A characteristic polynomial for Rydberg atoms with blockade on a bow tie

The bonds ⟨ij⟩ are 1–2, 1–3, 2–3, 3–4, 3–5, 4–5. Each atom is 0 or 1 (excited, at energy δ), and bonded atoms are never both excited. Each allowed flip has amplitude −g. Enclose the lowest eigenvalue E₀ for
  (a) g = 1; δ = −2
  (b) g = 1; δ = −1 on site 3 and −3 elsewhere
  (c) g = 1; δ = 0
  (d) g = 1; δ = −4

Bounds are rounded outwards (lower ones down, upper ones up). Percentages come from the rounded numbers as printed.

(a) No off-diagonal element is positive, so by Perron–Frobenius some ground state is nonnegative and has every symmetry. Up to the site permutations (1 4 2 5) and (1 2), the amplitudes (with their weights) are ψ₁ on 00000 (1), ψ₂ on 10000 (4), ψ₃ on 00100 (1), ψ₄ on 10010 (4). The weight w counts the configurations that share an amplitude. H is symmetric for the squared norm Σ wψ², and ⟨H⟩ = Σ wψ(Hψ)/Σ wψ². On the amplitudes, H acts as
  (Hψ)₁ = −4ψ₂ − ψ₃
  (Hψ)₂ = −ψ₁ − 2ψ₂ − 2ψ₄
  (Hψ)₃ = −ψ₁ − 2ψ₃
  (Hψ)₄ = −2ψ₂ − 4ψ₄
The sums of the principal minors, size by size, are −2 − 2 − 4 = −8; −4 − 1 + 4 + 4 + 8 = 11; 10 + 16 + 4 − 8 = 22; −36. So q(x) = det(x − H) = x⁴ + 8x³ + 11x² − 22x − 36.

Expand about a whole number just below the spectrum: q(−6 + u) = u⁴ − 16u³ + 83u² − 154u + 60. The roots u are real because H is Hermitian, and positive because the signs alternate. With cₖ the coefficient of uᵏ, Σ 1/u = −c₁/c₀ and Σ 1/u² = (c₁² − 2c₀c₂)/c₀², and each sum exceeds the term of the lowest root. Σ 1/u = 77/30 gives E₀ ≥ −5.6104 (Newton's step), and Σ 1/u² = (154² − 2·60·83)/60² gives E₀ ≥ −6 + 60/√13756 ≥ −5.4885. The quotient of the sums is a weighted mean of the roots, so E₀ ≤ −6 + 154·60/13756 ≤ −5.3282. The trial state ψ = (4, 5, 1, 7) has Hψ = (−21, −28, −6, −38) and ⟨H⟩ = (−84 − 560 − 6 − 1064)/(16 + 100 + 1 + 196) = −1714/313 ≤ −5.4760.

Hence −5.4885 ≤ E₀ ≤ −5.4760, a gap of 0.85% of the trial energy's depth below the best unsymmetrized configuration (at −4). Numerically (uncertified) E₀ ≈ −5.4777, so the lower bound has 86% of the slack.

(b) Now
  (Hψ)₁ = −4ψ₂ − ψ₃
  (Hψ)₂ = −ψ₁ − 3ψ₂ − 2ψ₄
  (Hψ)₃ = −ψ₁ − ψ₃
  (Hψ)₄ = −2ψ₂ − 6ψ₄
The minors add to −3 − 1 − 6 = −10; −4 − 1 + 3 + 14 + 6 = 18; 7 + 24 + 6 − 14 = 23; −38. So q(x) = x⁴ + 10x³ + 18x² − 23x − 38.

Now q(−8 + u) = u⁴ − 22u³ + 162u² − 439u + 274. Σ 1/u = 439/274 gives E₀ ≥ −7.3759, and Σ 1/u² = (439² − 2·274·162)/274² gives E₀ ≥ −8 + 274/√103945 ≥ −7.1502. Their quotient gives E₀ ≤ −8 + 439·274/103945 ≤ −6.8427. The trial state ψ = (4, 7, 1, 12) has Hψ = (−29, −49, −5, −86) and ⟨H⟩ = (−116 − 1372 − 5 − 4128)/(16 + 196 + 1 + 576) = −5621/789 ≤ −7.1242.

Hence −7.1502 ≤ E₀ ≤ −7.1242, a gap of 2.3% of the trial energy's depth below the best unsymmetrized configuration (at −6). Numerically E₀ ≈ −7.1262, so the lower bound has 92% of the slack.

(c) Now
  (Hψ)₁ = −4ψ₂ − ψ₃
  (Hψ)₂ = −ψ₁ − 2ψ₄
  (Hψ)₃ = −ψ₁
  (Hψ)₄ = −2ψ₂
The minors add to 0; −4 − 1 − 4 = −9; 0; 4. So q(x) = x⁴ − 9x² + 4.

Now q(−3 + u) = u⁴ − 12u³ + 45u² − 54u + 4. Σ 1/u = 27/2 gives E₀ ≥ −2.9260, and Σ 1/u² = (54² − 2·4·45)/4² gives E₀ ≥ −3 + 4/√2556 ≥ −2.9209. Their quotient gives E₀ ≤ −3 + 54·4/2556 ≤ −2.9154. The trial state ψ = (9, 6, 3, 4) has Hψ = (−27, −17, −9, −12) and ⟨H⟩ = (−243 − 408 − 27 − 192)/(81 + 144 + 9 + 64) = −435/149 ≤ −2.9194.

Hence −2.9209 ≤ E₀ ≤ −2.9194, a gap of 0.051% of the trial energy's depth below the best unsymmetrized configuration (at 0). Numerically E₀ ≈ −2.92081, so the upper bound has 94% of the slack.

(d) Now
  (Hψ)₁ = −4ψ₂ − ψ₃
  (Hψ)₂ = −ψ₁ − 4ψ₂ − 2ψ₄
  (Hψ)₃ = −ψ₁ − 4ψ₃
  (Hψ)₄ = −2ψ₂ − 8ψ₄
The minors add to −4 − 4 − 8 = −16; −4 − 1 + 16 + 28 + 32 = 71; 20 + 32 + 8 − 112 = −52; −156. So q(x) = x⁴ + 16x³ + 71x² + 52x − 156.

Now q(−9 + u) = u⁴ − 20u³ + 125u² − 254u + 24. Σ 1/u = 127/12 gives E₀ ≥ −8.9056, and Σ 1/u² = (254² − 2·24·125)/24² gives E₀ ≥ −9 + 24/√58516 ≥ −8.9008. Their quotient gives E₀ ≤ −9 + 254·24/58516 ≤ −8.8958. The trial state ψ = (2, 4, 0, 9) has Hψ = (−16, −36, −2, −80) and ⟨H⟩ = (−32 − 576 − 2880)/(4 + 64 + 324) = −436/49 ≤ −8.8979.

Hence −8.9008 ≤ E₀ ≤ −8.8979, a gap of 0.32% of the trial energy's depth below the best unsymmetrized configuration (at −8). Numerically E₀ ≈ −8.90074, so the upper bound has 98% of the slack.